Certified correlations of the spin-½ Heisenberg comb with a field along z and a Dzyaloshinskii–Moriya term

Each cell n ∈ ℤ has spins aₙ and bₙ of length ½ (ħ = 1), and

H = Σₙ [aₙ·aₙ₊₁ + 2 aₙ·bₙ − 1.5 (aᶻₙ + bᶻₙ) + 0.25 (aᶻₙaˣₙ₊₁ − aˣₙaᶻₙ₊₁)].

Bound the mean of O = aᶻₙaˣₙ₊₁ − aˣₙaᶻₙ₊₁, averaged over n, in every ground state, and then other correlations.

Bounds, including those on probabilities, are rounded outwards (lower ones down, upper ones up). Widths and probabilities come from the printed bounds.

The spectrum of O runs from −0.5 to 0.5. A matrix-product state of bond dimension χ = 48 has energy at most U = −1.5683 per cell. A ground state of H is a trial state for H + tΣₙO, so if that operator's energy is at least L(t), then t⟨O⟩ ≥ L(t) − U.

For t = 1, that operator is the sum of the translates of

K = 0.6 a₁·a₂ + 0.4 a₂·a₃ + 0.8 a₁·b₁ + 1.2 a₂·b₂ − 0.7 aᶻ₁ − 0.8 aᶻ₂ − 0.8 bᶻ₁ − 0.7 bᶻ₂ + 0.8 (aᶻ₁aˣ₂ − aˣ₁aᶻ₂) + 0.45 (aᶻ₂aˣ₃ − aˣ₂aᶻ₃).

The lowest of the 32 levels of K is −1.7798. So ⟨O⟩ ≥ (−1.780 + 1.5683)/1 ≥ −0.212.

For t = −1, take

K = 0.6 a₁·a₂ + 0.4 a₂·a₃ + 0.9 a₁·b₁ + 1.1 a₂·b₂ − 0.8 aᶻ₁ − 0.7 aᶻ₂ − 0.8 bᶻ₁ − 0.7 bᶻ₂ − 0.5 (aᶻ₁aˣ₂ − aˣ₁aᶻ₂) − 0.25 (aᶻ₂aˣ₃ − aˣ₂aᶻ₃).

The lowest of the 32 levels of K is −1.6931. So ⟨O⟩ ≤ (−1.694 + 1.5683)/(−1) ≤ 0.126.

Averaged over translations, any state's density matrix on the consecutive sites a₁, b₁, a₂, b₂, a₃, b₃, a₄ (written a₁…a₄) has equal marginals on its first and last five spins. Minimizing the energy over all such matrices, at round values of t picked with hindsight from the optimization below, gives:

t | L(t) | ⟨O⟩
−1 | −1.608 | ≤ 0.040
−0.5 | −1.582 | ≤ 0.028
−0.2 | −1.5794 | ≤ 0.056
0.2 | −1.5883 | ≥ −0.100
0.5 | −1.608 | ≥ −0.080
1 | −1.682 | ≥ −0.114

With t optimized for each side, and shown rounded, the interval closes as follows. Each row rests on separate certificates, which are not printed. Widths are fractions of the operator's spectral range.

best cluster tried of each length, by L(0) | L(0) | best t (lower, upper) | ⟨O⟩ | width | time
a₁b₁a₂ | −1.831 | 2.43, −1.51 | −0.429 to 0.326 | 76% | 0.02 s
a₁…b₂ | −1.720 | 1.38, −0.96 | −0.383 to 0.241 | 62% | 0.03 s
a₁…a₃ | −1.593 | 0.47, −0.57 | −0.133 to 0.047 | 18% | 0.04 s
b₁…a₄ | −1.588 | 0.378, −0.6296 | −0.103 to 0.036 | 14% | 0.09 s
a₁…a₄ | −1.582 | 0.43, −0.556 | −0.079 to 0.027 | 11% | 0.6 s

Without any U, a₁…a₄ allows −0.354 to 0.354; with U = −1.197 (χ = 1), −0.334 to 0.291; with U = −1.553 (χ = 2), −0.109 to 0.051; with U = −1.5649 (χ = 4), −0.086 to 0.033.

The same method bounds other means. The last two columns, from the density matrix that gives L(0) and from the trial state, are uncertified.

operator | spectral range | proved on a₁…a₄ | width | at L(0) | trial state
aₙ·aₙ₊₁ | 1 | −0.335 to −0.174 | 16% | −0.267 | −0.221
aₙ·bₙ | 1 | −0.604 to −0.353 | 25% | −0.467 | −0.525
aᶻₙ | 1 | −0.017 to 0.097 | 11% | 0.038 | 0.031
bᶻₙ | 1 | 0.090 to 0.308 | 22% | 0.213 | 0.162
aᶻₙaˣₙ₊₁ − aˣₙaᶻₙ₊₁ | 1 | −0.079 to 0.027 | 11% | −0.022 | −0.027
aˣₙbˣₙ | 0.5 | −0.212 to −0.136 | 15% | −0.174 | −0.188
aᶻₙbᶻₙ | 0.5 | −0.185 to −0.067 | 24% | −0.119 | −0.147
aʸₙbʸₙ | 0.5 | −0.212 to −0.137 | 15% | −0.174 | −0.190
bˣₙaˣₙ₊₁ | 0.5 | 0.031 to 0.115 | 17% | 0.075 | 0.057

These averages over n have consequences. The spins aₙ and bₙ are entangled for at least some n, as −0.353 < −0.25, the limit for separable states, and form a singlet with mean probability 60.3 to 85.4%. The signs of ⟨aᶻₙ⟩ and ⟨aᶻₙaˣₙ₊₁ − aˣₙaᶻₙ₊₁⟩ stay open.